Certified bond orders and spin correlations of a C₁₂H₁₂ hydrocarbon with one hexagon in the Pariser–Parr–Pople model

The molecule is C₁₂H₁₂, with the SMILES C=CC=C(C=C)c1ccccc1. Its 12 carbons, numbered in that order, have one π orbital each, and the 12 bonds are 1–2–3–4–5–6, 7–8–9–10–11–12, 4–7 and 7–12. The Hamiltonian is H = −Σ tᵢⱼhᵢⱼ + U Σ nᵢ↑nᵢ↓ + Σ Vᵢⱼ(nᵢ − 1)(nⱼ − 1), where hᵢⱼ = Σσ (c†ᵢσ cⱼσ + h.c.) hops along a bond. The hopping tᵢⱼ is 2.6 eV on 1–2, 3–4 and 5–6, 2.2 eV on 2–3, 4–5 and 4–7, and 2.4 eV on the other bonds, with U = 8 eV. The geometry is idealized as flat, with bonds of 1.4 Å, regular rings, radial bonds from the rings and 120° angles in the chains; 1–2–3–4, 2–3–4–7, 7–4–5–6 and 3–4–7–8 are trans. The last sum has each pair of atoms once. At r Å apart, Vᵢⱼ is the screened form U/(2√(1 + 0.6117r²)) rounded to 0.01 eV, which at the shortest distances gives 2.70 eV at 1.40 Å, 1.87 eV at 2.42 Å and 1.66 eV at 2.80 Å.

Consider the lowest state of this finite lattice model with 12 π electrons and total spin S = Sᶻ = 0, or the equal mixture if there are several. We bound its expectation values of 12 local operators X, such as h₅₆, n₁↑n₁↓ and S₅·S₆. A bond's order is ⟨hᵢⱼ⟩/2.

Bounds are rounded outwards (lower ones down, upper ones up, after a tiny safety margin that can shift even round values). Ratios and percentages come from the printed numbers.

The Hückel levels are ±5.302, ±4.262, ±3.140, ±2.476, ±2.400 and ±1.152 eV, so 12 free electrons close a shell below a gap of 2.304 eV. Atom by atom, the frontier orbitals are (0.48, 0.21, −0.45, −0.38, 0.18, 0.40, 0.16, 0.21, −0.06, −0.24, −0.06, 0.21) at −1.152 eV and (0.48, −0.21, −0.45, 0.38, 0.18, −0.40, 0.16, −0.21, −0.06, 0.24, −0.06, −0.21) at 1.152 eV. A Lanczos vector of spin 0 over 853,776 determinants shows that the lowest singlet has ⟨H⟩ ≤ −23.9859 eV, against −21.3360 eV for the best determinant found, a correlation energy of 2.6499 eV. So that singlet's ⟨X⟩ lies between the least and greatest values over all moments that obey its ceiling on ⟨H⟩, make ⟨A†B⟩ a positive semidefinite matrix, and have ⟨A†Z⟩ = 0 for Z = Σnᵢ − 12 and the total Sᶻ and S⁺. They are also invariant under spin rotations and particle–hole conjugation. A and B run over 1, cᵢσ, nᵢ, nᵢ↑nᵢ↓, cᵢ↑cᵢ↓ and the spins Sᵢ and the families below, together with adjoints, spin-rotated images and i ↔ j.

level | added | moments | ⟨H⟩ ≥ | room under the ceiling | room/correlation energy | seconds for all X
1 | nᵢ↓cᵢ↑ on the 12 atoms | 408 | −26.3309 | 2.3450 | 88% | 2.5
2 | c†ᵢσ cⱼσ′ and cᵢσ cⱼσ′ on the 12 bonds | 882 | −25.2400 | 1.2541 | 47% | 13
3 | Sᶻᵢcⱼ↑ + S⁻ᵢcⱼ↓ on the 12 bonds; nᵢcⱼ↑ on the 12 bonds | 1778 | −24.4567 | 0.4708 | 18% | 69
4 | stationarity conditions, ⟨[H, A†B]⟩ = 0, true of any eigenstate, for A and B of the form cᵢ↑ or nᵢ↓cᵢ↑ | 1910 | −24.4567 | 0.4708 | 18% | 95

Each end of each interval on ⟨X⟩ has its own verified certificate.

X | free electrons | level 1 | level 2 | level 3 | level 4 | trial state
h₁₂ | 1.796 | [0.08, 2.01] | [0.56, 2.00] | [1.051, 1.931] | [1.051, 1.931] | 1.660
h₂₃ | 0.865 | [−0.47, 1.88] | [−0.11, 1.69] | [0.205, 1.356] | [0.205, 1.356] | 0.715
h₃₄ | 1.564 | [−0.12, 1.98] | [0.42, 1.91] | [0.896, 1.800] | [0.896, 1.800] | 1.502
h₄₅ | 0.773 | [−0.50, 1.80] | [−0.15, 1.59] | [0.156, 1.258] | [0.156, 1.258] | 0.664
h₄₇ | 0.718 | [−0.51, 1.73] | [−0.14, 1.53] | [0.158, 1.216] | [0.158, 1.216] | 0.623
h₅₆ | 1.834 | [0.14, 2.01] | [0.62, 2.00] | [1.104, 1.942] | [1.104, 1.942] | 1.678
h₅₆ − h₄₇ | 1.116 | [−0.87, 2.29] | [−0.36, 1.89] | [0.229, 1.586] | [0.229, 1.586] | 1.055
n₁↑n₁↓ | 0.250 | [0.00, 0.43] | [0.01, 0.33] | [0.050, 0.240] | [0.050, 0.240] | 0.137
n₇↑n₇↓ | 0.250 | [0.02, 0.43] | [0.04, 0.36] | [0.096, 0.275] | [0.096, 0.275] | 0.183
S₄·S₇ | −0.048 | [−0.69, 0.69] | [−0.51, 0.26] | [−0.309, 0.088] | [−0.309, 0.088] | −0.063
S₅·S₆ | −0.315 | [−0.74, 0.74] | [−0.69, −0.07] | [−0.620, −0.264] | [−0.620, −0.264] | −0.480
S₈·S₁₀ | 0.000 | [−0.70, 0.70] | [−0.38, 0.48] | [−0.240, 0.352] | [−0.240, 0.352] | 0.053

Level 3 proves that bond 5–6 has a higher order than 4–7 and that the interaction lowers ⟨n₁↑n₁↓⟩. No level proves that the interaction lowers ⟨S₅·S₆⟩, that the spins on atoms 8 and 10 are ferromagnetically correlated or that the interaction lowers ⟨n₇↑n₇↓⟩, as in the trial state. Subtracting level 4's intervals of h₅₆ and h₄₇ would give [−0.112, 1.784], 1.40 times as wide as bounding the difference itself. Stationarity narrows no interval at these digits.

A worse trial state raises the ceiling. At level 3 the interval for h₄₇ then grows like this:

ceiling raised by | room | interval | width/√room
0 | 0.4708 | [0.158, 1.216] | 1.5
0.5 | 0.9708 | [−0.082, 1.415] | 1.5
1 | 1.4708 | [−0.265, 1.552] | 1.5
7 | 7.4708 | [−1.451, 2.001] | 1.3

From the first row to the third, the width goes as the room to the power 0.47, near the ½ expected if the least energy at fixed ⟨X⟩ is quadratic in ⟨X⟩.